A lower bound worked in full for cyclic CH₂OS, (4e, 4o)

The model geometry is Cs, with these bond lengths in Å: C–O 1.38; C–S 1.78; S–O 1.75; each C–H 1.09. Angle: H1–C–O 116°. Dihedral: H1–C–O–S −109°. H is the Coulomb Hamiltonian of 4 electrons in the 4 natural orbitals of a ¹A′ CASSCF/cc-pVDZ solution, with 14 inner orbitals (11 a′, 3 a″) kept full.

Orbitals (Cs labels; main atomic weights):
1 (a′): σ(C–H); H 1s 43%, C 2s 31%
2 (a″): σ(C–H); C 2p 54%, H 1s 44%
3 (a′): σ*(C–H); H 1s 54%, C 2s 29%
4 (a″): σ*(C–H); H 1s 54%, C 2p 39%

With E_pq = Σ_σ a†_pσ a_qσ, and leaving out the constant energy of the nuclei and inner orbitals, H = Σ h_pq E_pq + ½ Σ (pq|rs)(E_pq E_rs − δ_qr E_ps). The integrals below, rounded to whole millihartrees (mEh), define this finite model, whose lower bounds say nothing about the continuum. Those not related to them by permutation symmetry are zero.
h₁₁ = −2335, h₂₂ = −2081, h₃₃ = −1354, h₄₄ = −1280, h₁₃ = −237, h₂₄ = 184
(11|11) = 598, (22|22) = 543, (33|33) = 594, (44|44) = 601, (11|22) = 542, (11|33) = 576, (11|44) = 543, (22|33) = 533, (22|44) = 547, (33|44) = 558
(12|12) = 151, (13|13) = 121, (14|14) = 51, (23|23) = 74, (24|24) = 124, (34|34) = 140
(11|13) = 90, (11|24) = −56, (12|14) = 19, (12|23) = −54, (12|34) = −134, (13|22) = 46, (13|24) = −99, (13|33) = 75, (13|44) = 70, (14|23) = −57, (14|34) = −29, (22|24) = −55, (23|34) = 63, (24|33) = −39, (24|44) = −90

Enclose its lowest singlet energy E by a trial state and a certificate short enough to check.

Energy bounds are rounded outwards (lower ones down, upper ones up), and floors on eigenvalues and the certificate's constant are rounded down. Gaps come from the printed energies.

The determinant Φ with occupations |2200⟩ has E₀ = 2h₁₁ + 2h₂₂ + (11|11) + (22|22) + 4(11|22) − 2(12|12) = −5825. These orthogonal functions have its spin:
E₃₁E₄₂Φ, with squared norm 4 and coupling to Φ 4(13|24) − 2(14|23) = −282
E₄₂²Φ/2, with coupling to Φ (24|24) = 124, lies −2h₂₂ + 2h₄₄ − (22|22) + (44|44) − 4(11|22) + 4(11|44) + 2(12|12) − 2(14|14) = 1864 above it
E₃₁²Φ/2, with coupling to Φ (13|13) = 121
E₃₂²Φ/2, with coupling to Φ (23|23) = 74
E₄₁²Φ/2, with coupling to Φ (14|14) = 51
On Φ and these, H − E₀ has the lower triangle [0; −282, 8444; 124, −128, 1864; 121, −128, 0, 2076; 74, 382, 140, 151, 1701; 51, 382, 151, 140, 0, 2187]. The coefficients 1, 0.03, −0.06, −0.05, −0.04, −0.02 give E ≤ −5825 − 27.3756/1.0117 ≤ −5852.05. Full CI, which is numerically exact, gives E ≤ −5859.978, so the correlation energy E₀ − E is 34.978 mEh.

On 4 electrons, H is a sum over pairs of K = (h + h′)/3 + v, where h and h′ act on the pair's two electrons and v is their repulsion. A singlet has on average 3 singlet and 3 triplet pairs. Each costs at least K's lowest eigenvalue for its spin (the D condition). The normalized pair 11 has 2×(−2335)/3 + 598 = −958.7, and 12 has (−2335 − 2081)/3 + 542 ± 151. Here are K's blocks, as rounded lower triangles, each with a floor on its eigenvalues that was proved by exact elimination.
Singlet 11, 13, 22, 24, 33, 44: [−958.7; 15.6, −532.7; 151.0, −76.4, −844.3; 26.9, −191.0, 9.0, −449.3; 121.0, −5.7, 74.0, 89.1, −308.7; 51.0, −41.0, 124.0, −40.5, 140.0, −252.3] ≥ −1076.1
Singlet 12, 14, 23, 34: [−779.0; 24.3, −611.0; −87.0, −233.0, −538.0; −156.0, −38.0, 85.3, −180.0] ≥ −850.0
Triplet 12, 14, 23, 34: [−1081.0; −13.7, −713.0; −21.0, −35.0, −686.0; −42.0, 20.0, 40.7, −460.0] ≥ −1085.2
Triplet 13, 24: [−774.7; −77.0, −697.3] ≥ −822.2
So E ≥ −3×1076.1 − 3×1085.2 = −6483.9, a gap of 1784% of the correlation energy.

Holes give the Q condition. The full shell has the Fock elements F₁₁ = −2335 + 598 + 2×542 − 151 + 2×576 − 121 + 2×543 − 51 = 1262, F₂₂ = −2081 + 543 + 2×542 − 151 + 2×533 − 74 + 2×547 − 124 = 1357, F₃₃ = −1354 + 594 + 2×576 − 121 + 2×533 − 74 + 2×558 − 140 = 2239, F₄₄ = −1280 + 601 + 2×543 − 51 + 2×547 − 124 + 2×558 − 140 = 2302, F₁₃ = 243 and F₂₄ = −233, and the energy tr(h + F) = 110. Its 4 holes have −F for h and the same repulsion, and form 3 singlet and 3 triplet pairs.
Singlet 11, 13, 22, 24, 33, 44: [−243.3; 12.7, −470.0; 151.0, −76.4, −361.7; 26.9, −191.0, 32.1, −548.7; 121.0, −8.5, 74.0, 89.1, −898.7; 51.0, −41.0, 124.0, −17.4, 140.0, −933.7] ≥ −1077.1
Singlet 12, 14, 23, 34: [−180.0; 40.7, −594.0; −89.0, −233.0, −591.7; −156.0, −40.0, 101.7, −815.7] ≥ −885.7
Triplet 12, 14, 23, 34: [−482.0; 2.7, −696.0; −19.0, −35.0, −739.7; −42.0, 18.0, 24.3, −1095.7] ≥ −1101.1
Triplet 13, 24: [−712.0; −77.0, −796.7] ≥ −842.3
So E ≥ 110 − 3×1077.1 − 3×1101.1 = −6424.6, a gap of 1614%.

Subtracting squares first does better. Let γ_pq = ⟨E_pq⟩ and Γ_pq,rs = Σ_στ ⟨a†_pσ a†_qτ a_sτ a_rσ⟩ = Γ_qp,sr = Γ_rs,pq in a real state, so that ⟨H⟩ = Σ h_pq γ_pq + ½ Σ (pr|qs) Γ_pq,rs. ‖B‖² is ⟨B†B⟩ summed over any spin components, P†_pq = a†_p↑a†_q↓ + a†_q↑a†_p↓ (one term if p = q), and σ_pq = a†_p σ a_q with Pauli's matrices.
s₁ = ‖P†₁₂ − 0.5P†₂₃ + 0.32P†₁₄ − 0.1P†₃₄‖² = 2.7248 − 1.1024γ₁₁ − 1.25γ₂₂ − 0.26γ₃₃ − 0.1124γ₄₄ + 1.064γ₁₃ − 0.74γ₂₄ + Γ₁₂,₁₂ + Γ₁₂,₂₁ + 0.1024Γ₁₄,₁₄ + 0.1024Γ₁₄,₄₁ + 0.25Γ₂₃,₂₃ + 0.25Γ₂₃,₃₂ + 0.01Γ₃₄,₃₄ + 0.01Γ₃₄,₄₃ + 0.64Γ₁₂,₁₄ − Γ₁₂,₂₃ − Γ₁₂,₃₂ − 0.2Γ₁₂,₃₄ + 0.64Γ₁₂,₄₁ − 0.2Γ₁₂,₄₃ − 0.32Γ₁₄,₂₃ − 0.32Γ₁₄,₃₂ − 0.064Γ₁₄,₃₄ − 0.064Γ₁₄,₄₃ + 0.1Γ₂₃,₃₄ + 0.1Γ₂₃,₄₃
s₂ = ‖P†₂₂ + 0.64P†₁₁ + 0.09P†₃₃ + 0.08P†₄₄‖² = 1.4241 − 0.4096γ₁₁ − γ₂₂ − 0.0081γ₃₃ − 0.0064γ₄₄ + 0.2048Γ₁₁,₁₁ + 0.5Γ₂₂,₂₂ + 0.00405Γ₃₃,₃₃ + 0.0032Γ₄₄,₄₄ + 0.64Γ₁₁,₂₂ + 0.0576Γ₁₁,₃₃ + 0.0512Γ₁₁,₄₄ + 0.09Γ₂₂,₃₃ + 0.08Γ₂₂,₄₄ + 0.0072Γ₃₃,₄₄
s₃ = ‖E₃₄ − 0.96E₁₂ + 0.52E₂₃ + 0.04E₃₂‖² = 0.9232γ₂₂ + 0.2704γ₃₃ + γ₄₄ + 0.08γ₂₄ + 0.9216Γ₁₂,₂₁ + 0.272Γ₂₃,₃₂ + Γ₃₄,₄₃ − 0.0768Γ₁₂,₂₃ − 0.9984Γ₁₃,₂₂ − 1.92Γ₁₄,₂₃ + 0.0416Γ₂₂,₃₃ + 0.08Γ₂₃,₃₄ + 1.04Γ₂₄,₃₃
s₄ = ‖E₁₃ − 0.92E₂₄ + 0.13E₃₁ − 0.13E₄₂‖² = 0.0169γ₁₁ + 0.0169γ₂₂ + γ₃₃ + 0.8464γ₄₄ + 1.0169Γ₁₃,₃₁ + 0.8633Γ₂₄,₄₂ + 0.26Γ₁₁,₃₃ − 0.4992Γ₁₂,₃₄ − 1.8738Γ₁₄,₃₂ + 0.2392Γ₂₂,₄₄
s₅ = ‖P†₁₄ − 0.31P†₁₂ + 0.03P†₃₄ + 0.01P†₂₃‖² = 2.1942 − 1.0961γ₁₁ − 0.0962γ₂₂ − 0.001γ₃₃ − 1.0009γ₄₄ − 0.0538γ₁₃ + 0.6194γ₂₄ + 0.0961Γ₁₂,₁₂ + 0.0961Γ₁₂,₂₁ + Γ₁₄,₁₄ + Γ₁₄,₄₁ + 0.0001Γ₂₃,₂₃ + 0.0001Γ₂₃,₃₂ + 0.0009Γ₃₄,₃₄ + 0.0009Γ₃₄,₄₃ − 0.62Γ₁₂,₁₄ − 0.0062Γ₁₂,₂₃ − 0.0062Γ₁₂,₃₂ − 0.0186Γ₁₂,₃₄ − 0.62Γ₁₂,₄₁ − 0.0186Γ₁₂,₄₃ + 0.02Γ₁₄,₂₃ + 0.02Γ₁₄,₃₂ + 0.06Γ₁₄,₃₄ + 0.06Γ₁₄,₄₃ + 0.0006Γ₂₃,₃₄ + 0.0006Γ₂₃,₄₃
s₆ = ‖P†₂₂ + 0.88P†₂₄ + 0.67P†₁₁ + 0.1P†₄₄‖² = 3.0077 − 0.4489γ₁₁ − 1.7744γ₂₂ − 0.7844γ₄₄ − 1.936γ₂₄ + 0.22445Γ₁₁,₁₁ + 0.5Γ₂₂,₂₂ + 0.7744Γ₂₄,₂₄ + 0.7744Γ₂₄,₄₂ + 0.005Γ₄₄,₄₄ + 0.67Γ₁₁,₂₂ + 1.1792Γ₁₁,₂₄ + 0.067Γ₁₁,₄₄ + 1.76Γ₂₂,₂₄ + 0.1Γ₂₂,₄₄ + 0.176Γ₂₄,₄₄
s₇ = ‖σ₁₃ − 0.7σ₂₄ − 0.1σ₃₁ + 0.09σ₄₂‖² = 0.03γ₁₁ + 0.0243γ₂₂ + 3γ₃₃ + 1.47γ₄₄ − 2.02Γ₁₃,₁₃ − 1.01Γ₁₃,₃₁ − 0.9962Γ₂₄,₂₄ − 0.4981Γ₂₄,₄₂ + 0.6Γ₁₁,₃₃ − 0.32Γ₁₂,₃₄ − 0.64Γ₁₂,₄₃ + 2.836Γ₁₄,₂₃ + 1.418Γ₁₄,₃₂ + 0.378Γ₂₂,₄₄
s₈ = ‖E₂₃ − 0.89E₁₄ + 0.07E₃₂ − 0.04E₄₁‖² = 0.0016γ₁₁ + 0.0049γ₂₂ + γ₃₃ + 0.7921γ₄₄ + 0.7937Γ₁₄,₄₁ + 1.0049Γ₂₃,₃₂ + 0.0712Γ₁₁,₄₄ − 0.2046Γ₁₂,₄₃ − 1.7856Γ₁₃,₄₂ + 0.14Γ₂₂,₃₃
s₉ = ‖σ₁₄ − 0.99σ₂₃ + 0.1σ₃₂ − 0.07σ₄₁‖² = 0.0147γ₁₁ + 0.03γ₂₂ + 2.9403γ₃₃ + 3γ₄₄ − 2.0098Γ₁₄,₁₄ − 1.0049Γ₁₄,₄₁ − 1.9802Γ₂₃,₂₃ − 0.9901Γ₂₃,₃₂ + 0.42Γ₁₁,₄₄ − 0.6772Γ₁₂,₃₄ − 0.3386Γ₁₂,₄₃ + 3.988Γ₁₃,₂₄ + 1.994Γ₁₃,₄₂ + 0.594Γ₂₂,₃₃
s₁₀ = ‖E₂₄ + 0.92E₁₃ − 0.01E₃₁‖² = 0.0001γ₁₁ + 0.8464γ₃₃ + γ₄₄ + 0.8465Γ₁₃,₃₁ + Γ₂₄,₄₂ − 0.0184Γ₁₁,₃₃ − 0.02Γ₁₂,₃₄ + 1.84Γ₁₄,₃₂

In ⟨H⟩ − 91s₁ − 205s₂ − 104s₃ − 236.5s₄ − 39s₅ − 26s₆ − 52.3s₇ − 141.7s₈ − 22s₉ − 25.9s₁₀, these coefficients change:
constant: −2.7248×91 − 1.4241×205 − 2.1942×39 − 3.0077×26 ≥ −703.68
γ₁₁: −2335 + 1.1024×91 + 0.4096×205 − 0.0169×236.5 + 1.0961×39 + 0.4489×26 − 0.03×52.3 − 0.0016×141.7 − 0.0147×22 − 0.0001×25.9 ≈ −2102.41
γ₂₂: −2081 + 1.25×91 + 205 − 0.9232×104 − 0.0169×236.5 + 0.0962×39 + 1.7744×26 − 0.0243×52.3 − 0.0049×141.7 − 0.03×22 ≈ −1815
γ₃₃: −1354 + 0.26×91 + 0.0081×205 − 0.2704×104 − 236.5 + 0.001×39 − 3×52.3 − 141.7 − 2.9403×22 − 0.8464×25.9 ≈ −1978.47
γ₄₄: −1280 + 0.1124×91 + 0.0064×205 − 104 − 0.8464×236.5 + 1.0009×39 + 0.7844×26 − 1.47×52.3 − 0.7921×141.7 − 3×22 − 25.9 ≈ −1794.23
γ₁₃: −474 − 1.064×91 + 0.0538×39 ≈ −568.73
γ₂₄: 368 + 0.74×91 − 0.08×104 − 0.6194×39 + 1.936×26 ≈ 453.2
Γ₁₁,₁₁: 299 − 0.2048×205 − 0.22445×26 ≈ 251.18
Γ₁₂,₁₂: 542 − 91 − 0.0961×39 ≈ 447.25
Γ₁₂,₂₁: 151 − 91 − 0.9216×104 − 0.0961×39 ≈ −39.59
Γ₁₃,₁₃: 576 + 2.02×52.3 ≈ 681.65
Γ₁₃,₃₁: 121 − 1.0169×236.5 + 1.01×52.3 − 0.8465×25.9 ≈ −88.6
Γ₁₄,₁₄: 543 − 0.1024×91 − 39 + 2.0098×22 ≈ 538.9
Γ₁₄,₄₁: 51 − 0.1024×91 − 39 − 0.7937×141.7 + 1.0049×22 ≈ −87.68
Γ₂₂,₂₂: 271.5 − 0.5×205 − 0.5×26 = 156
Γ₂₃,₂₃: 533 − 0.25×91 − 0.0001×39 + 1.9802×22 ≈ 553.81
Γ₂₃,₃₂: 74 − 0.25×91 − 0.272×104 − 0.0001×39 − 1.0049×141.7 + 0.9901×22 ≈ −97.65
Γ₂₄,₂₄: 547 − 0.7744×26 + 0.9962×52.3 ≈ 578.97
Γ₂₄,₄₂: 124 − 0.8633×236.5 − 0.7744×26 + 0.4981×52.3 − 25.9 ≈ −100.15
Γ₃₃,₃₃: 297 − 0.00405×205 ≈ 296.17
Γ₃₄,₃₄: 558 − 0.01×91 − 0.0009×39 ≈ 557.05
Γ₃₄,₄₃: 140 − 0.01×91 − 104 − 0.0009×39 ≈ 35.05
Γ₄₄,₄₄: 300.5 − 0.0032×205 − 0.005×26 ≈ 299.71
Γ₁₁,₂₂: 151 − 0.64×205 − 0.67×26 = 2.38
Γ₁₁,₂₄: 38 − 1.1792×26 ≈ 7.34
Γ₁₁,₃₃: 121 − 0.0576×205 − 0.26×236.5 − 0.6×52.3 + 0.0184×25.9 ≈ 16.8
Γ₁₁,₄₄: 51 − 0.0512×205 − 0.067×26 − 0.0712×141.7 − 0.42×22 ≈ 19.43
Γ₁₂,₁₄: −112 − 0.64×91 + 0.62×39 = −146.06
Γ₁₂,₂₃: −108 + 91 + 0.0768×104 + 0.0062×39 ≈ −8.77
Γ₁₂,₃₂: 92 + 91 + 0.0062×39 ≈ 183.24
Γ₁₂,₃₄: −198 + 0.2×91 + 0.4992×236.5 + 0.0186×39 + 0.32×52.3 + 0.6772×22 + 0.02×25.9 ≈ −28.86
Γ₁₂,₄₁: 38 − 0.64×91 + 0.62×39 = 3.94
Γ₁₂,₄₃: −114 + 0.2×91 + 0.0186×39 + 0.64×52.3 + 0.2046×141.7 + 0.3386×22 ≈ −25.16
Γ₁₃,₂₂: −108 + 0.9984×104 ≈ −4.17
Γ₁₃,₂₄: −268 − 3.988×22 ≈ −355.74
Γ₁₃,₄₂: −114 + 1.7856×141.7 − 1.994×22 ≈ 95.15
Γ₁₄,₂₃: −268 + 0.32×91 + 1.92×104 − 0.02×39 − 2.836×52.3 ≈ −188.3
Γ₁₄,₃₂: −198 + 0.32×91 + 1.8738×236.5 − 0.02×39 − 1.418×52.3 − 1.84×25.9 ≈ 151.68
Γ₁₄,₃₄: 140 + 0.064×91 − 0.06×39 ≈ 143.48
Γ₁₄,₄₃: −58 + 0.064×91 − 0.06×39 ≈ −54.52
Γ₂₂,₂₄: −110 − 1.76×26 = −155.76
Γ₂₂,₃₃: 74 − 0.09×205 − 0.0416×104 − 0.14×141.7 − 0.594×22 ≈ 18.32
Γ₂₂,₄₄: 124 − 0.08×205 − 0.2392×236.5 − 0.1×26 − 0.378×52.3 ≈ 28.66
Γ₂₃,₃₄: 126 − 0.1×91 − 0.08×104 − 0.0006×39 ≈ 108.56
Γ₂₃,₄₃: −78 − 0.1×91 − 0.0006×39 ≈ −87.12
Γ₂₄,₃₃: 126 − 1.04×104 = 17.84
Γ₂₄,₄₄: −180 − 0.176×26 ≈ −184.58
Γ₃₃,₄₄: 140 − 0.0072×205 ≈ 138.52
Sharing each, unrounded, among its equal moments gives new integrals, and a new K.
Singlet 11, 13, 22, 24, 33, 44: [−899.25; −6.77, −767.25; 2.38, −2.95, −898.00; 5.19, −130.29, −3.32, −724.26; 16.80, −27.98, 18.32, 12.61, −726.64; 19.43, −41.01, 28.66, −23.69, 138.52, −596.72] ≥ −901.37
Singlet 12, 14, 23, 34: [−898.15; 4.47, −847.66; −7.55, −18.31, −808.33; −27.01, −50.30, 86.25, −665.46] ≥ −901.37
Triplet 12, 14, 23, 34: [−818.96; 0.53, −672.30; −1.22, −169.99, −613.03; −1.85, 4.21, 22.31, −735.57] ≥ −819.01
Triplet 13, 24: [−590.05; −225.44, −523.95] ≥ −784.86
So E ≥ −703.68 − 3×901.37 − 3×819.01 = −5864.82, a gap of 14%, and with the short trial state −5864.82 ≤ E ≤ −5852.05.

What each square buys, with the weights optimized afresh each time:
square | E ≥ with those up to it | E ≥ with all but it
s₁ | −6213 | −6007.4
s₂ | −6006.1 | −6030.0
s₃ | −5920.7 | −5902.5
s₄ | −5897.8 | −5905.9
s₅ | −5886.6 | −5874.4
s₆ | −5879.0 | −5875.7
s₇ | −5874.4 | −5874.1
s₈ | −5868.1 | −5869.1
s₉ | −5864.4 | −5868.1
s₁₀ | −5863.6 | −5864.4

A semidefinite program over all squares of aa, a†a† and a†a (DQG) certifies −5860.616 (a gap of 1.8%, in 0.02 s). Adding T1 and T2′, the sums of two squares of cubic operators whose three-electron terms cancel, gives −5859.979 (exact but for rounding).